Bounds along a uniform stretch of BLiH⁷⁺ (line)

Two electrons move in the continuum around fixed nuclei: B, H and Li lie on a line in that order, with spacing R. In atomic units Ĥ = h₁ + h₂ + 1/r₁₂ + 15.5/R, with h = −∇²/2 − 5/r_B − 1/r_H − 3/r_Li, and the last term of Ĥ is the Coulomb energy among the centres. A third electron is also added, with its own h and repulsions. The point group is C∞v, of whose rotations about the z axis only multiples of 45° are used to sort the states. Enclose the lowest singlet, triplet, doublet and quartet at R = 0.5, 0.8 and 1.5, and the two-electron levels between those sizes.

Bounds are rounded outwards (lower ones down, upper ones up), with a²L rounded down and the tangents' coefficients up. Gaps come from the printed numbers.

Certified lower bounds on the lowest few levels of h are:

R | 1σ | 2σ | 3σ | 1π
0.5 | −17.651 | −11.457 | −6.222 | −7.143
0.8 | −15.660 | −9.234 | −6.695 | −5.994
1.5 | −14.175 | −6.875 | −5.564 | −4.749

The electrons' repulsion is positive, so filling those levels gives a lower bound, called bare. Bazley's bound restores part of the repulsion, by the Cauchy–Schwarz inequality 1/r₁₂ ≥ (Q r₁₂ Q)⁻¹ on a set Q of orbital pairs. Correlated Gaussians give the upper bound. If that lies below Bazley's bound ρ on the next level of the same symmetry (or a later one, if several are treated together), their residual, weighted by the inverse kinetic energy, gives a third lower bound (Temple and Lehmann). The lowest singlet has no node and so is totally symmetric, while for other spins the lower bounds are taken over every symmetry and Gaussians are tried in the likeliest. The leading configurations' weights are uncertified. These first tables omit the Coulomb energy among the centres, and give in brackets the gap to the upper bound as a share of the trial function's mean electron repulsion W.

R | lowest singlet found | W | bare | Bazley | ρ | best enclosure
0.5 | ¹Σ⁺ (1σ)² 98% | 2.713 | −35.302 | −32.653 (9.2%) | −27.703 | [−32.4038536, −32.4038173] (0.0013%)
0.8 | ¹Σ⁺ (1σ)² 98% | 2.786 | −31.320 | −28.655 (10%) | −24.113 | [−28.3649682, −28.3648732] (0.0034%)
1.5 | ¹Σ⁺ (1σ)² 99% | 2.812 | −28.350 | −25.676 (11%) | −20.706 | [−25.3708028, −25.3707876] (0.00054%)

R | lowest triplet found | W | bare | Bazley | ρ | best enclosure
0.5 | ³Σ⁺ 1σ 2σ over 99% | 1.134 | −29.108 | −27.964 (2.2%) | −22.727 | [−27.9393058, −27.9392078] (0.0086%)
0.8 | ³Σ⁺ 1σ 2σ 99% | 0.733 | −24.894 | −24.146 (2.0%) | −21.308 | [−24.131719, −24.131590] (0.018%)
1.5 | ³Σ⁺ 1σ 2σ over 99% | 0.343 | −21.050 | −20.706 (2.3%) | −18.901 | [−20.6982220, −20.6981652] (0.017%)

R | lowest doublet found | W | bare | Bazley | ρ | best enclosure
0.5 | ²Σ⁺ | 5.097 | −46.759 | −41.716 (6.1%) | −36.69 | [−41.41467, −41.40571] (0.18%)
0.8 | ²Σ⁺ | 4.222 | −40.554 | −36.409 (7.4%) | −33.23 | [−36.10310, −36.09754] (0.13%)
1.5 | ²Σ⁺ | 3.495 | −35.225 | −31.866 (8.8%) | −29.647 | [−31.55928, −31.55755] (0.049%)

R | lowest quartet found | W | bare | Bazley | ρ | best enclosure
0.5 | ⁴Π | 3.247 | −36.251 | −32.916 (2.1%) | −30.91 | [−32.916, −32.848] (2.1%)
0.8 | ⁴Σ⁺ | 2.679 | −31.589 | −28.906 (2.8%) | −27.874 | [−28.906, −28.8322] (2.8%)
1.5 | ⁴Σ⁺ | 1.695 | −26.614 | −24.900 (1.6%) | −23.889 | [−24.900, −24.8735] (1.6%)

The other symmetries are above −32.247 at R = 0.5 and above −28.352 at 0.8, so ⁴Π and ⁴Σ⁺ cross between those sizes.

R | triplet − singlet with Bazley's bounds | with the best
0.5 | [4.4398173, 4.7137922] | [4.4645115, 4.4646458]
0.8 | [4.2188732, 4.523410] | [4.2331542, 4.2333782]
1.5 | [4.6647876, 4.9778348] | [4.6725656, 4.6726376]

Scaling lengths by R turns R²Ĥ into a kinetic energy plus R times a fixed potential, so for the total energy R²E is concave. At each size a, adding the centres' unrounded energy gives totals L ≤ E ≤ U. Chords of a²L bound R²E from below, and the trial function, of kinetic energy T, gives the tangent a²T + a(U − T)R from above. U is raised by 0.0001, which covers the rounding of T for R ≥ a/2.

a | singlet [L, U] | T | a²L | tangent | halfway to the next size
0.5 | [−1.4039, −1.4037] | 21.4637 | −0.3510 | 5.3660 − 11.4337R | E(0.65) ∈ [−7.3, −4.8]
0.8 | [−8.9900, −8.9897] | 21.8057 | −5.7536 | 13.9557 − 24.6363R | E(1.15) ∈ [−15.0, −10.8]
1.5 | [−15.0375, −15.0373] | 22.0102 | −33.8344 | 49.5230 − 55.5712R | —

a | triplet [L, U] | T | a²L | tangent | halfway to the next size
0.5 | [3.0606, 3.0609] | 19.2564 | 0.7651 | 4.8141 − 8.0977R | E(0.65) ∈ [−2.7, −1.0]
0.8 | [−4.7568, −4.7564] | 16.9268 | −3.0444 | 10.8332 − 17.3465R | E(1.15) ∈ [−10.0, −6.8]
1.5 | [−10.3649, −10.3647] | 16.8894 | −23.3211 | 38.0012 − 40.8811R | —